Bounds on the spin states of a linear bridge between formally t₂g² and t₂g³ ions

The cluster has eight orbitals and nine electrons, with model parameters in eV:
- ion A: orbitals xz, yz and xy at ε = 0.6, with xz and yz raised by 0.3; U = 4, J = 0.6
- ligand L: orbitals x and y at ε = −8; U = 4, J = 0.8
- ion B: orbitals xz, yz and xy at ε = −5.1, with xz and yz raised by 0.3; U = 4, J = 0.6
Each atom has Σ εᵢnᵢ + U Σ nᵢ↑nᵢ↓, plus Kanamori's (U − 5J/2)nᵢnⱼ − 2J Sᵢ·Sⱼ + J(c†ᵢ↑c†ᵢ↓cⱼ↓cⱼ↑ + h.c.) for each pair of its orbitals. The hopping −t Σσ (c†ᵢσ cⱼσ + h.c.) has t = 0.9 for A(xz)–L(x), A(yz)–L(y), B(xz)–L(x) and B(yz)–L(y).

E(S) is this finite model's lowest energy with total spin S, measured from −20.4 eV, the rounded minimum without hopping. Which spin is lowest, and how much of the Hilbert space does a proof need?

Bounds are rounded outwards (lower ones down, upper ones up, after a tiny safety margin that can shift even round values). Unless stated otherwise, differences and percentages come from the printed numbers.

Write n(s) for an atom with n electrons and spin s. The atomic multiplets used below are
- A: 1(1/2) at 0.6; 2(1) at 3.7; 2(0) at 4.9; 3(3/2) at 9; 3(1/2) at 10.8 and 12
- L: 2(1) at −14.4; 3(1/2) at −16; 4(0) at −16
- B: 3(3/2) at −8.1; 3(1/2) at −6.3 and −5.1; 4(1) at −3.3; 4(0) at −2.1

Sort the states of spin S into classes by the multiplet on each atom. If a state's parts have lengths xₖ, then ⟨H⟩ ≥ Σ fₖxₖ² − 2Σ τₖₗxₖxₗ, where fₖ is class k's atomic energy and τₖₗ, for l < k, is the norm of the hopping between two classes. So this comparison matrix's lowest eigenvalue bounds E(S) from below. H also conserves the parity of the electron count in each of {A(xz), L(x), B(xz)}, {A(yz), L(y), B(yz)}, A(xy) and B(xy), so each parity sector can have its own matrix, and E(S) is at least the least of their bounds. Numerically a lowest state lies in (even, odd, odd, odd) for S = 1/2 and 5/2 and (odd, even, odd, odd) for S = 3/2. There the matrix has 91 classes for S = 1/2, 74 classes for S = 3/2 and 26 classes for S = 5/2, of which the table lists the main ones.

class | A L B | f | τ to earlier rows, S = 1/2 | τ to earlier rows, S = 3/2 | τ to earlier rows, S = 5/2 | x² at the bound, S = 1/2 | true weight
1 | 2(1) 4(0) 3(3/2) | 0 | – | – | – | 0.626 | 0.871
2 | 2(0) 4(0) 3(3/2) | 1.2 | no such state | – | no such state | – | –
3 | 1(1/2) 4(0) 4(1) | 1.7 | – | – | no such state | 0.066 | 0.012
4 | 2(1) 4(0) 3(1/2) | 1.8 | – | – | no such state | 0.049 | 0.00005
5 | 2(1) 4(0) 3(1/2) | 3 | – | – | no such state | 0.018 | <10⁻⁵
6 | 2(1) 3(1/2) 4(1) | 4.8 | 1.27 to 1, 1.56 to 3, 1.10 to 4, 1.10 to 5 | 1.27 to 1, 1.56 to 3, 1.10 to 4, 1.10 to 5 | 1.27 to 1 | 0.151 | 0.063
7 | 3(3/2) 3(1/2) 3(3/2) | 5.3 | 1.04 to 1 | 1.04 to 1 | 1.04 to 1 | 0.026 | 0.029
8 | 2(0) 3(1/2) 4(1) | 6 | 0.900 to 3 | 1.27 to 2, 0.900 to 3 | no such state | 0.005 | 0.0004
9 | 2(1) 3(1/2) 4(0) | 6 | 1.10 to 4, 0.636 to 5 | 1.10 to 4, 0.636 to 5 | no such state | 0.006 | <10⁻⁵
10 | 3(1/2) 3(1/2) 3(3/2) | 7.1 | 0.972 to 1 | 0.972 to 1, 1.42 to 2 | 0.972 to 1 | 0.013 | 0.016
11 | 3(3/2) 3(1/2) 3(1/2) | 7.1 | 1.04 to 4 | 1.04 to 4 | – | 0.003 | <10⁻⁵
12 | 3(1/2) 3(1/2) 3(3/2) | 8.3 | 0.636 to 1 | 0.636 to 1, 0.636 to 2 | 0.636 to 1 | 0.004 | 0.005
13 | 3(1/2) 3(1/2) 3(1/2) | 8.9 | 0.972 to 4 | 0.972 to 4 | no such state | 0.002 | 0.00002
14 | 3(3/2) 2(1) 4(1) | 11.7 | 1.47 to 6, 0.900 to 7, 0.972 to 11 | 1.47 to 6, 0.900 to 7, 1.19 to 11 | 1.16 to 6, 0.900 to 7, 0.972 to 11 | 0.004 | 0.0009
the rest | … | … | … | … | … | 0.027 | 0.003

With their entries unrounded, the whole matrices' lowest eigenvalues are at least −1.0304, −1.0720 and −0.7233. Next, keep all states below a cut in f. Alone they give an upper bound. Keeping their coupling to the rest, whose own block is replaced by floors from its comparison matrix, gives a lower bound. For S = 1/2 the cuts keep 3, 45, 159, 516 and 904 of 2352 states. The last row is a verified diagonalization, and the others took 61 s in all.

method | E(1/2) | E(3/2) | E(5/2)
classes by charge alone | ≥ −1.3356 | ≥ −1.3310 | ≥ −0.8107
classes by multiplet | ≥ −1.0304 | ≥ −1.0720 | ≥ −0.7233
classes by multiplet and parity | ≥ −1.0304 | ≥ −1.0720 | ≥ −0.7233
cut at 1 eV | [−1.031, 0.001] | [−1.072, 0.001] | [−0.724, 0.001]
cut at 3 eV | [−1.031, 0.001] | [−1.072, 0.001] | [−0.724, 0.001]
cut at 6 eV | [−0.809, −0.509] | [−0.829, −0.504] | [−0.724, −0.495]
cut at 10 eV | [−0.7486, −0.6646] | [−0.7239, −0.6589] | [−0.6942, −0.6491]
cut at 16 eV | [−0.7128, −0.6926] | [−0.7037, −0.6865] | [−0.6863, −0.6753]
all states | [−0.70811, −0.70810] | [−0.69952, −0.69951] | [−0.68406, −0.68405]

For S = 1/2 the multiplet bound in the sector shown misses the last row's upper end by 0.3223 eV, or 46% of |E(1/2)|, which measures the gain from hopping. Making the true state's couplings between classes all negative accounts for 0.5% of the unrounded slack; that part is interference around loops of classes. The ground state is a doublet, as the same diagonalization puts the spins not shown at or above 5.111 eV, and the quartet is 8.58 to 8.60 meV higher. Given its upper bound, the rows down to the cut at 16 eV already exclude the other spins shown. Comparing the bounds by multiplet and parity with each other would wrongly favour S = 3/2. Successive intervals from S = 1/2 are in the ratio 1 : 1.80, where a Heisenberg coupling gives 1 : 5/3 and pure double exchange gives equal ones.

With every hopping scaled, the bound by multiplet and parity and a numerical eigenvector give these brackets.

factor | E(1/2) | E(3/2) | E(5/2) | width/|E(1/2)|
0.25 | [−0.04609, −0.04512] | [−0.0464, −0.0450] | [−0.04520, −0.04502] | 2.1%
0.5 | [−0.197, −0.179] | [−0.201, −0.179] | [−0.1809, −0.1780] | 10%
1.5 | [−2.940, −1.565] | [−2.940, −1.533] | [−1.626, −1.455] | 88%
2 | [−5.557, −2.723] | [−5.427, −2.671] | [−2.874, −2.432] | 104%